A correlation in the repulsive lattice gas on a three-dimensional net with coordination 5

The infinite net has sites A, B, C and D in each cell (x,y,z). The bonds are A–B, A–C, A–C(0,0,−1), A–D(1,0,0), A–D(1,0,−1), B–C(0,1,0), B–C(0,1,−1), B–D, B–D(0,0,−1), C–D and their translates, where a bare letter means cell 0. Each site holds n = 0 or 1 particles. The Boltzmann weight has a factor (1/3)^(nᵢnⱼ) for each bond and 2^nᵢ for each site. Bound ⟨nᵢnⱼ⟩ on sites B and C(0,1,0), averaged over the lattice's symmetries, in any periodic Gibbs state.

Bounds are rounded outwards (lower ones down, upper ones up), and the gaps between them come from the printed numbers.

Averaging over lattice symmetries keeps a state Gibbs. In a Gibbs state any finite set of free sites has Boltzmann probabilities given its boundary (the Dobrushin–Lanford–Ruelle equations), but the boundary's distribution is unknown. So any quantity's average lies between its least and greatest conditional mean, and terms that average to zero by symmetry may be added to it first. The tables give these conditional means, with one boundary state for each distinct row of means, and in each ⟨X⟩ is the wanted average.

Let site 0 = A be free, with the boundary 1 = B, 2 = C, 3 = C(0,0,−1), 4 = D(1,0,0), 5 = D(1,0,−1). Take X = (n₀n₄ + n₀n₅)/2, Y = (n₂ + n₃)/2 and V = (n₄ + n₅)/2. By symmetry ⟨Y⟩ = ⟨V⟩.
boundary | odds 0:1 | X | Y | V | X + (2/15)(Y − V)
00000 | 1:2 | 0 | 0 | 0 | 0
00001 | 3:2 | 1/5 | 0 | 1/2 | 2/15
00011 | 9:2 | 2/11 | 0 | 1 | 0.048
00100 | 3:2 | 0 | 1/2 | 0 | 0.067
00101 | 9:2 | 1/11 | 1/2 | 1/2 | 0.091
00111 | 27:2 | 2/29 | 1/2 | 1 | 0.002
01100 | 9:2 | 0 | 1 | 0 | 2/15
01101 | 27:2 | 1/29 | 1 | 1/2 | 0.101
01111 | 81:2 | 2/83 | 1 | 1 | 0.024
10001 | 9:2 | 1/11 | 0 | 1/2 | 0.024
10011 | 27:2 | 2/29 | 0 | 1 | −0.064
10101 | 27:2 | 1/29 | 1/2 | 1/2 | 0.034
10111 | 81:2 | 2/83 | 1/2 | 1 | −0.043
11101 | 81:2 | 1/83 | 1 | 1/2 | 0.079
11111 | 243:2 | 2/245 | 1 | 1 | 0.008
X is least at 00000, 00100 and 01100, so ⟨X⟩ ≥ 0. X + (2/15)(Y − V) is greatest at 00001 and 01100, so ⟨X⟩ ≤ 2/15.

Using every such identity gives a linear program for the boundary states' probabilities. Each row below adds one set of free sites, which replaces any that it contains. Gaps are relative to |⟨nᵢnⱼ⟩|, which is 0.0485 at the last row's midpoint.
region added | unknowns | ⟨nᵢnⱼ⟩ ≥ | ⟨nᵢnⱼ⟩ ≤ | gap | time
each single site | 20 | 0.003 | 0.099 | 198% | 0.01 s
D(1,0,−1), A | 136 | 0.026 | 0.080 | 111% | 0.02 s
A, B | 212 | 0.027 | 0.073 | 95% | 0.04 s
C(0,0,−1), A | 348 | 0.027 | 0.071 | 91% | 0.1 s
A, D(1,0,0), A(0,0,1) | 756 | 0.032 | 0.067 | 72% | 0.5 s
C(0,0,−1), B(0,−1,0), A | 1,644 | 0.033 | 0.064 | 64% | 4 s

In row 4, the range is [0.0001, 0.211] from one region and its own symmetries alone, [0.020, 0.137] with identities between single sites and [0.027, 0.073] with those between pairs. With the weight (1/3)^(nᵢnⱼ) changed to w^(nᵢnⱼ), row 4 gives [0.002, 0.030] at w = 1/8, [0.008, 0.044] at w = 1/5, [0.079, 0.116] at w = 1/2 and [0.166, 0.184] at w = 2/3.